Inner projections for two anyons with statistics parameter 3/4 in a trap, with dipolar repulsion

Two anyons in a plane gain the phase exp(iπα), α = 3/4, on exchange, and their wavefunction vanishes at contact. They have H = ½(p₁² + p₂² + r₁² + r₂²) + V in oscillator units, with V = 20/r³ at distance r. E is the lowest level with relative angular momentum α and an unexcited centre of mass.

Bounds are rounded outwards (lower ones down, upper ones up). Gaps come from the printed numbers.

Write the state as f(r) times the free r^(3/4) exp(−r²/4). On f, H = 11/4 + K + V, and means ⟨…⟩ have the weight r^(5/2) exp(−r²/2). Here Krᵏ = k rᵏ − k(k + 3/2) rᵏ⁻², so Kr = −(5/2)/r + r and Kr² = −7 + 2r². Its levels are 0, 2, 4, 6, … ⟨Krᵏ⟩ = 0 and ⟨r⟩ = μ = √2 Γ(9/4)/Γ(7/4) ≈ 1.743416 give ⟨r⁻¹⟩ = (2/5)μ, ⟨r²⟩ = 7/2, ⟨r³⟩ = (9/2)μ, ⟨r⁴⟩ = 77/4, ⟨r⁵⟩ = (117/4)μ, ⟨r⁶⟩ = 1155/8 and ⟨r⁷⟩ = (1989/8)μ.

Schwarz's inequality gives V ≥ |g⟩⟨g|/⟨g²/V⟩ for any g. Choosing g = (K − ε)f makes this weaker repulsion solvable: it lifts as many of K's levels above ε as the quadratic form G = ⟨fg⟩ + ⟨g²/V⟩ has negative directions. Try f = 1, with Kf = 0 and 1/V = r³/20:
⟨r³f²⟩ = ⟨r³⟩ = (9/2)μ.
So G ≈ 0.39227ε² − ε, negative from 0 to 2.549. K's next level is 2, so this proves only E − 11/4 ≥ 2.

At ε = 2.268, two levels must be lifted:
f = 1 − 0.0653r − 0.126r²
g = 0.16325/r − 1.386 + 0.0828004r + 0.033768r²
⟨fg⟩ ≈ −0.4871
⟨g²/V⟩ ≈ 0.3209;
f = 1 − 2.81r + 1.84r²
g = 7.025/r − 15.148 + 3.56308r − 0.49312r²
⟨fg⟩ ≈ ⟨7.025/r − 34.88825 + 59.05496r − 38.37769r² + 7.941734r³ − 0.9073408r⁴⟩ ≈ −16.5143
⟨g²/V⟩ ≈ ⟨2.467531r − 10.64147r² + 13.97616r³ − 5.74377r⁴ + 1.381755r⁵ − 0.1757026r⁶ + 0.01215837r⁷⟩ ≈ 16.5029.
G ≈ [[−0.1662, 0.00139], [0.00139, −0.0114]] is negative definite, so E − 11/4 ≥ 2.268. Bazley's projection on 1, 2, 4, 8 and 16 of K's eigenfunctions gives 2.000, 2.217, 2.265, 2.27563 and 2.276419.

Building f from the first n of 1, r, r², …, with Rayleigh–Ritz in the same, encloses E − 11/4. Gaps are relative to V's shift of this level, about 2.28.
n | lower | upper | gap | time
2 | 1.99 | 3.72 | 76% | 9 ms
3 | 2.268 | 2.317 | 2.1% | 10 ms
4 | 2.2746 | 2.2809 | 0.28% | 10 ms
6 | 2.27633 | 2.27648 | 0.0066% | 20 ms
8 | 2.276429 | 2.276457 | 0.0012% | 30 ms
12 | 2.27643217 | 2.27643271 | 2.4×10⁻⁵% | 60 ms
16 | 2.276432591 | 2.276432629 | 1.7×10⁻⁶% | 0.11 s
So 5.026432591 ≤ E ≤ 5.026432629.